Lowest level of a polyomino of 14 squares with free and attractive walls

· A · · B
C D E F G
H I J K ·
L · · M ·
N · · · ·

In the union of these 14 unit squares, a particle has the energy ∫|∇ψ|² + ∮αψ², so that ∂ψ/∂n + αψ = 0 on the boundary. Here α = −2 along the left of CHLN and the right of KM; and α = 0 (free, or Neumann) on every other wall. Bound the lowest eigenvalue λ, in the continuum. How does λ respond to a change of one wall?

Bounds are rounded outwards (lower ones down, upper ones up). Gaps come from the printed bounds.

A constant ψ gives λ ≤ (−2×6)/14 = −6/7. Along a straight run of squares, the energy per unit probability is at least the lowest level of an interval with the same length and end coefficients.

direction | runs | length | α at the ends | level ≥
along x | A, B | 1 | 0, 0 | 0
along x | CDEFG | 5 | −2, 0 | −4.0001
along x | HIJK | 4 | −2, −2 | −4.0054
along x | L, M, N | 1 | −2, 0 | −4.2657
along y | ADI, FKM | 3 | 0, 0 | 0
along y | BG, EJ | 2 | 0, 0 | 0
along y | CHLN | 4 | 0, 0 | 0

No square's two runs are cheaper than L's, so slicing gives λ ≥ −4.2657.

From above, try a piecewise bilinear ψ with these corner values:

 ·  0  0  ·  0  0
16  1  0  0  0  0
17  2  0  0  0  0
18  3  0  0  0  ·
19  4  ·  0  0  ·
20  4  ·  ·  ·  ·

Summed over A to N, ∫|∇ψ|² = (4 + 0 + 1356 + 16 + 0 + 0 + 0 + 1356 + 40 + 0 + 0 + 1356 + 0 + 1444)/6 = 2786/3 and ∫ψ² = (4 + 0 + 3594 + 28 + 0 + 0 + 0 + 4278 + 76 + 0 + 0 + 5034 + 0 + 5692)/36 = 9353/18. The integral of ψ² is 3904/3 where α = −2. So λ ≤ −30132/9353 ≤ −3.221.

Hersch's method gives each shared edge its own number p, and adds p∫ψ² over that edge to the energy on one side and −p∫ψ² on the other, which changes nothing in total. Each square then separates into intervals with these Robin coefficients at their ends (α at walls), and λ is at least the lowest square's level. The table gives each interval's two coefficients and its ground state, with rounded constants and coordinates measured within the square, and adds up the exact levels, each rounded down.

square | x ends: ground state | y ends: ground state | level ≥
A | (0, 0): 1 | (−1.969, 0): cosh(2.04(1−y)) | −4.1499
B | (0, 0): 1 | (−1.969, 0): cosh(2.04(1−y)) | −4.1499
C | (−2, 2.265): sinh(2.00(1−x) + 1.4) | (−0.161, 0): cosh(0.412(1−y)) | −3.9814 − 0.1701 = −4.1515
D | (−2.265, 1.908): cosh(2.27(1−x) + 1.2) | (−0.103, 1.969): sin(0.999(1−y) + 0.47) | −5.1493 + 0.9972 = −4.1521
E | (−1.908, 1.476): cosh(1.92(1−x) + 1.0) | (−0.408, 0): cosh(0.686(1−y)) | −3.6817 − 0.4701 = −4.1518
F | (−1.476, 2.256): sinh(1.44(1−x) + 0.76) | (−1.289, 0): cosh(1.44(1−y)) | −2.0732 − 2.0787 = −4.1519
G | (−2.256, 0): cosh(2.30(1−x)) | (0, 1.969): cos(1.07y) | −5.2977 + 1.1495 = −4.1482
H | (−2, 2.062): sinh(2.00(1−x) + 2.1) | (−0.269, 0.161): cosh(0.396(1−y) + 0.43) | −3.9955 − 0.1569 = −4.1524
I | (−2.062, 2.11): sinh(2.06(1−x) + 2.2) | (0, 0.103): cos(0.316y) | −4.2487 + 0.0995 = −4.1492
J | (−2.11, 1.339): cosh(2.12(1−x) + 0.74) | (0, 0.408): cos(0.598y) | −4.5102 + 0.3580 = −4.1522
K | (−1.339, −2): cosh(2.21x − 0.70) | (−0.118, 1.289): sin(0.850(1−y) + 0.58) | −4.8740 + 0.7223 = −4.1517
L | (−2, 0): cosh(2.07(1−x)) | (−0.118, 0.269): cos(0.337y + 0.34) | −4.2657 + 0.1135 = −4.1522
M | (0, −2): cosh(2.07x) | (0, 0.118): cos(0.337y) | −4.2657 + 0.1135 = −4.1522
N | (−2, 0): cosh(2.07(1−x)) | (0, 0.118): cos(0.337y) | −4.2657 + 0.1135 = −4.1522

Hence λ ≥ −4.1524, set by H. Subdividing tightens this. Each row below uses the optimal p on its grid for the lower bound, and Rayleigh–Ritz with piecewise biquadratic functions for the upper one. Graded parts grow as 1:3:5:… from both ends.

parts per side | numbers p | functions | lower | upper | gap/(−upper) | time
1 | 16 | 81 | −4.1521 | −4.0913 | 1.5% | 6 ms
2 equal | 88 | 273 | −4.1493 | −4.1410 | 0.20% | 10 ms
4 graded | 400 | 993 | −4.1473 | −4.1454 | 0.046% | 30 ms
8 graded | 1696 | 3777 | −4.14667 | −4.14634 | 0.0080% | 0.1 s
16 graded | 6976 | 14721 | −4.146489 | −4.146418 | 0.0017% | 0.6 s

With a single wall changed, the same two methods give these enclosures of λ, for seven of the 16 walls.

wall | α | lower | upper
left of CHLN | −2 → 0 | −3.720 | −3.718
right of KM | −2 → 0 | −4.147 | −4.146
bottom of N | 0 → ∞ | −3.887 | −3.886
bottom of G | 0 → ∞ | −4.147 | −4.146
top of A | 0 → ∞ | −4.147 | −4.146
right of BG | 0 → ∞ | −4.147 | −4.146
bottom of IJ | 0 → ∞ | −4.121 | −4.116